A strict-correlation bound on the ground state of three electrons hopping on 6 sites of a face-centred cubic lattice

A finite lattice model has three spin-polarized electrons, at most one per site. With coordinates in units of 1/√2, the sites are A (0,0,0), B (1,0,1), C (0,1,1), D (2,1,1), E (0,0,2), F (1,1,2). The softened Coulomb pair energy 180/(r + 2) is rounded to w = 60, 53, 48 at squared distances r² = 1, 2, 3. A neutralizing background, −(1/2)Σ_j w_ij, gives the rounded site energies v = A −135, B −150, C −147, D −135, E −141, F −144. With n_i counting the particles on site i, the Hamiltonian is Ĥ = T + Σ v_i n_i + W, where W is the total repulsion and T hops with amplitude −t = −15 along the bonds AB, AC, BC, BD, BE, BF, CE, CF, DF, EF. E₀ is its lowest eigenvalue.

Bounds are rounded outwards (lower ones down, upper ones up). Gaps come from the printed numbers.

The pair energies are
   B  C  D  E  F
A 60 60 48 53 48
B    60 60 60 60
C       53 60 60
D          48 60
E             60

Upper bounds. Without hopping, a best configuration (list of occupied sites) is ADE, with repulsion 48 + 53 + 48 = 149 and site energy −411, so E₀ ≤ −262. A trial vector from diagonalizing 20 states gives E₀ ≤ −323.129, with ⟨n⟩ = A 0.68, B 0.31, C 0.37, D 0.70, E 0.58, F 0.35 (rounding makes them total 2.99). Gaps are relative to the 61.129 that hopping gains.

Lower bounds. For any potential u, Ĥ = (T + Σ (v_i + u_i) n_i) + (W − Σ u_i n_i). The first part describes free fermions, and is at least the sum of its lowest filled levels, which are rounded down here. The second is classical, and is at least its minimum over the 20 configurations.
1. Take u = 0. The filled levels sum to −198.629 − 147.954 − 142.268 = −488.851. The classical minimum is 149, at ADE. So E₀ ≥ −339.851 (gap 27%).
2. Take u = −v, which leaves bare hopping. The filled levels sum to −53.890 − 9.271 − 2.384 = −65.545. The classical minimum is 149 − 411 = −262, at ADE (tied with CDE). So E₀ ≥ −327.545 (gap 7.2%).
3. Take the mean field of the trial occupations, Σ_{j≠i} w_ij ⟨n_j⟩, rounded and shifted: u = (2, 41, 32, 0, 11, 30). The filled levels sum to −173.493 − 139.695 − 133.239 = −446.427. The classical minimum is 180 − 103 = 77, at BCF. So E₀ ≥ −369.427 (gap 76%).
4. Maximize over u, which is Kohn–Sham theory with the strictly correlated functional, and round: u = (0, 12, 12, 0, 0, 7). The filled levels sum to −191.151 − 144.560 − 140.091 = −475.802. The classical minimum is 168 − 19 = 149, at ABF (tied with ACD, ACF, ADE, ADF, BCD, BCF and CDE). So E₀ ≥ −326.802 (gap 6.0%).

Before u is rounded, mixtures of the free ground states and of the classical minima share one density, A 0.65, B 0.35, C 0.35, D 0.65, E 0.63, F 0.37 (uncertified). The determinant of the filled levels is itself a trial state, with energy at most −322.7. The gap of 3.673 has two sources: the trial vector lies 0.375 above step 4's sum of levels and 3.298 above its classical minimum. Eight of the vector's likeliest configurations are
configuration | repulsion W | Σu | W − Σu above its minimum | probability
ADE | 48 + 53 + 48 = 149 | 0 | 0 | 0.225
ADF | 48 + 48 + 60 = 156 | 7 | 0 | 0.106
ACD | 60 + 48 + 53 = 161 | 12 | 0 | 0.103
CDE | 53 + 60 + 48 = 161 | 12 | 0 | 0.087
AEF | 53 + 48 + 60 = 161 | 7 | 5 | 0.074
BDE | 60 + 60 + 48 = 168 | 12 | 7 | 0.069
ABE | 60 + 53 + 60 = 173 | 12 | 12 | 0.058
ABD | 60 + 48 + 60 = 168 | 12 | 7 | 0.047

Changing the hopping, with u optimized anew and each gap relative to that hopping's gain:
t | E₀ ≥, with u = 0 | E₀ ≥, best u | E₀ ≤ | gap
1 | −292.8 | −266.01 | −264.14 | 87%
3 | −296.4 | −274.68 | −271.54 | 33%
10 | −319.4 | −305.07 | −301.39 | 9.3%
15 | −339.9 | −326.802 | −323.129 | 6.0%
30 | −404.3 | −392.20 | −388.55 | 2.9%
100 | −709.5 | −697.96 | −694.33 | 0.84%